Weighted cluster bounds for the spinless t–V model on a two-dimensional net with four-rings, hexagons and four sites per cell at n = 1/2

Spinless fermions move on an infinite two-dimensional lattice with sites A, B, C and D in each cell. Each cell's bonds, with the far end's cell offset in brackets, are of four types:
  α: A–D, A–B(1,0)
  β: B–D
  γ: C–D, C–B(0,1)
  δ: B–B(0,1), D–D(0,1)
Coordination numbers are 2 for A and C, and 5 for B and D.

  H = Σ_bonds [−t T_ij + V q_i q_j],

with T_ij = c†_i c_j + h.c. and q_i = n_i − ½. Here t = 1 and V = −0.5. There are n = 1/2 fermions per site, or 2 per cell, and e is the ground-state energy per site. How well do clusters of 2 to 14 sites bound e from below?

Bounds are rounded outwards (lower ones down, upper ones up). Unless stated otherwise, gaps and percentages come from the printed numbers.

Single bonds. First write H as a sum of two-site operators h.
  α, 2 per cell (1 = A, 2 = D): h = −T_12 − 0.5 q_1 q_2. With N = 0 to 2 fermions the lowest levels are −0.125, −0.875 and −0.125.
  β, 1 per cell (1 = B, 2 = D): the same h as α.
  γ, 2 per cell (1 = C, 2 = D): the same h as α.
  δ, 2 per cell (1 = B, 2 = B): the same h as α.
The minima add, so e ≥ [2 × (−0.875) − 0.875 + 2 × (−0.875) + 2 × (−0.875)]/4 ≥ −1.5313.

Upper bounds come from trial states. Uncorrelated sites, filled at random, have energy 0. A Hartree–Fock state with about equal densities on equivalent sites gives e ≤ −0.7129. Separate strips holding 13/14 of the bonds, in matrix-product states of bond dimension 50, give e ≤ −0.6721. A gap is the distance from a lower bound to −0.7129, relative to the energy 0.7129 gained over the uncorrelated sites.

Anderson's clusters. Averaging a ground state over the lattice's symmetries keeps its energy and gives equivalent terms equal means. The equivalent sites are B ~ D. So if a cluster operator h has the same total coefficient, for each type of term, as one cell of H, then 4e = ⟨h⟩, which is at least the lowest level λ of h over all sectors of particle number. Particle–hole symmetry makes a chemical potential unnecessary. A cluster's means refer to the lowest state of h, or to a mixture if there are several. Several clusters (I, II, …) may share h, and then their λ add. In equal sharing, each of them counts once for every symmetric copy that it has per cell. The table gives the lower bound on e when each total is shared equally, and when the shares are optimized. Sites are named by position, so B10 is site B of cell (1,0).
row | sites | shape | bonds | largest sector | equal weights | optimized | gap | seconds
(a) | B00 C00 D00; A00 D00 D01 | path; path | 1β 1γ; 1α 1δ | 3 | −1.1521 | −1.1521 | 62% | <0.1
(b) | A00 C00 D00; B00 D00 B01 | path; path | 1α 1γ; 1β 1δ | 3 | −1.1521 | −1.1521 | 62% | <0.1
(c) | B00 C00 D00 B01; A00 C00 D00 D01 | 4-ring; star | 1β 2γ 1δ; 1α 1γ 1δ | 6 | −0.9557 | −0.9364 | 31% | <0.1
(d) | B00 C00 D00 B01; A00 C00 D00 B01 | 4-ring; path | 1β 2γ 1δ; 1α 2γ | 6 | −1.1250 | −1.0358 | 45% | <0.1
(e) | A00 C00 D00 B01 D01 | 4-ring, one dangling site | 1α 1β 2γ 1δ | 10 | −0.9512 | −0.9279 | 30% | <0.1
(f) | A00 B00 C00 D00 B01 D01 | three 4-rings, one dangling site | 1α 2β 2γ 2δ | 20 | −0.8882 | −0.8365 | 17% | <0.1
(g) | A01 B10 C10 B11 D11 B12 | star | 1α 1β 1γ 2δ | 20 | −0.7922 | −0.7922 | 11% | <0.1
(h) | A01 B10 C10 D10 B11 C11 D11 | three 4-rings, two dangling sites | 1α 2β 3γ 2δ | 35 | −0.9342 | −0.8356 | 17% | 0.1
(i) | A01 B10 C10 D10 B11 D11 B12 | three 4-rings, two dangling sites | 1α 2β 2γ 3δ | 35 | −0.8457 | −0.7829 | 9.8% | 0.1
(j) | A01 B10 C10 D10 B11 C11 D11 B12 | four 4-rings, one dangling site | 1α 2β 4γ 3δ | 70 | −0.8892 | −0.7807 | 9.5% | 0.3
(k) | A01 B10 C10 D10 B11 C11 D11 B12 D12 | six 4-rings, one dangling site | 1α 3β 4γ 4δ | 126 | −0.8836 | −0.7803 | 9.5% | 0.5
(l) | A02 D10 A11 B11 C11 D11 B12 D12 B13 | three 4-rings, four dangling sites | 2α 2β 2γ 4δ | 126 | −0.7588 | −0.7566 | 6.1% | 0.1
(m) | A01 B10 C10 D10 A11 B11 C11 D11 B12 D12 | six 4-rings, two dangling sites | 2α 3β 4γ 4δ | 252 | −0.8440 | −0.7786 | 9.2% | 0.4
(n) | A02 B10 C10 D10 B11 C11 D11 B12 C12 D12 B13 D13 | nine 4-rings, one dangling site | 1α 4β 6γ 6δ | 924 | −0.8943 | −0.7784 | 9.2% | 3
(o) | A01 A02 B10 C10 D10 A11 B11 C11 D11 B12 D12 B13 | six 4-rings, four dangling sites | 3α 3β 4γ 5δ | 924 | −0.7946 | −0.7503 | 5.2% | 2
(p) | A02 B10 C10 D10 B11 C11 D11 B12 C12 D12 B13 C13 D13 B14 | ten 4-rings, one dangling site | 1α 4β 8γ 7δ | 3432 | −0.9152 | −0.7782 | 9.2% | 24
(q) | A02 A03 D10 A11 B11 C11 D11 A12 B12 C12 D12 B13 D13 B14 | six 4-rings, six dangling sites | 4α 3β 4γ 6δ | 3432 | −0.7626 | −0.7485 | 5.0% | 5
With equal weights (h), (i), (j), (k), (m), (n), (o), (p) and (q) each lose to some smaller cluster. Optimized, (l) with 9 sites beats every equal-weight row. At equal size, optimized (g) beats (f), (l) beats (k), (o) beats (n) and (q) beats (p) despite having fewer bonds.

Number the sites as listed, from 1. Row (c) has bonds β 13, γ 23 24, δ 14 in I and α 13, γ 23, δ 34 in II. Its optimized weights round to
  h on I = −T_13 − 0.52 T_23 − 0.36 T_24 − 0.72 T_14 − 0.5 q_1 q_3 − 0.06 q_2 q_3 + 0.24 q_2 q_4 − 0.26 q_1 q_4.
  h on II = −2 T_13 − 1.12 T_23 − 1.28 T_34 − q_1 q_3 − 1.18 q_2 q_3 − 0.74 q_3 q_4.
With 0, 1, 2, … fermions the lowest levels are about −0.15, −1.317, −1.320, −1.317, −0.15 on I; −0.73, −2.429, −2.385, −2.429, −0.73 on II. The proved minima give e ≥ [−1.3203 − 2.4290]/4 ≥ −0.9374. A separate certificate, not shown, has less rounded coefficients, and its own minima over all particle numbers give −0.9364.

Row (e) has bonds α 13, β 45, γ 23 24, δ 35. Its optimized weights round to
  h = −2 T_13 − T_45 − 1.43 T_23 − 0.57 T_24 − 2 T_35 − q_1 q_3 − 0.5 q_4 q_5 − 0.83 q_2 q_3 − 0.17 q_2 q_4 − q_3 q_5.
The levels are about −0.88, −3.24, −3.712, −3.712, −3.24, −0.88. The proved minimum gives e ≥ −3.7116/4 = −0.9279.

Row (f) has bonds α 14, β 24 56, γ 34 35, δ 25 46. Its optimized weights round to
  h = −2 T_14 − 0.79 T_24 − 0.21 T_56 − 1.68 T_34 − 0.32 T_35 − 0.29 T_25 − 1.71 T_46 − q_1 q_4 − 0.58 q_2 q_4 + 0.08 q_5 q_6 − 0.85 q_3 q_4 − 0.15 q_3 q_5 − 0.28 q_2 q_5 − 0.72 q_4 q_6.
The levels are about −0.88, −3.17, −3.346, −3.330, −3.346, −3.17, −0.88. The proved minimum gives e ≥ −3.3458/4 ≥ −0.8365.

Row (l) has bonds α 17 36, β 46 78, γ 56 57, δ 26 47 68 79. In its certificate, h is the sum over rows of the coefficient times the average of the operators.
operators | equal share | mean at equal shares (uncertified) | optimized coefficient, rounded
T_ij on δ bonds, total −2:
  T_26, T_79 | 1/2 | 0.36 | −0.74
  T_47, T_68 | 1/2 | 0.26 | −1.26
q_i q_j on δ bonds, total −1:
  q_2 q_6, q_7 q_9 | 1/2 | 0.01 | 0.06
  q_4 q_7, q_6 q_8 | 1/2 | 0.02 | −1.06
The terms that leave no choice add −2(T_17 + T_36)/2 − (T_46 + T_78)/2 − 2(T_56 + T_57)/2 − (q_1 q_7 + q_3 q_6)/2 − 0.5(q_4 q_6 + q_7 q_8)/2 − (q_5 q_6 + q_5 q_7)/2.
The levels are about −0.88, −2.36, −3.026, −3.026, −3.021, −3.021, −3.026, −3.026, −2.36, −0.88. The proved minimum gives e ≥ −3.0262/4 ≥ −0.7566. Equal weights let ⟨T_26⟩ exceed ⟨T_47⟩ by 0.10, and the optimum brings both to about 0.31.

Reweighting (l) gains 0.0022, or 4.8% of its gap at equal weights. By the unrounded bounds of separate runs, reweighting only T_ij gives 93% of that gain and only q_i q_j gives 73%.

The gap 0.0437 of (l) splits among the terms of H by the difference of their uncertified means:
term | coefficient per site | mean in the bound | in the best trial state | part of the gap
T_ij on α bonds | −0.5 | 0.659 | 0.575 | 0.042
T_ij on β bonds | −0.25 | 0.235 | 0.202 | 0.008
T_ij on γ bonds | −0.5 | 0.468 | 0.510 | −0.021
T_ij on δ bonds | −0.5 | 0.311 | 0.330 | −0.010
q_i q_j on α bonds | −0.25 | −0.088 | −0.083 | −0.001
q_i q_j on β bonds | −0.125 | 0.026 | −0.010 | 0.005
q_i q_j on γ bonds | −0.25 | −0.026 | −0.065 | 0.010
q_i q_j on δ bonds | −0.25 | 0.016 | −0.027 | 0.011

Result: −0.7485 ≤ e ≤ −0.7129, a gap of 5.0%. The lower bound comes from row (q), by a separate certificate that is not shown.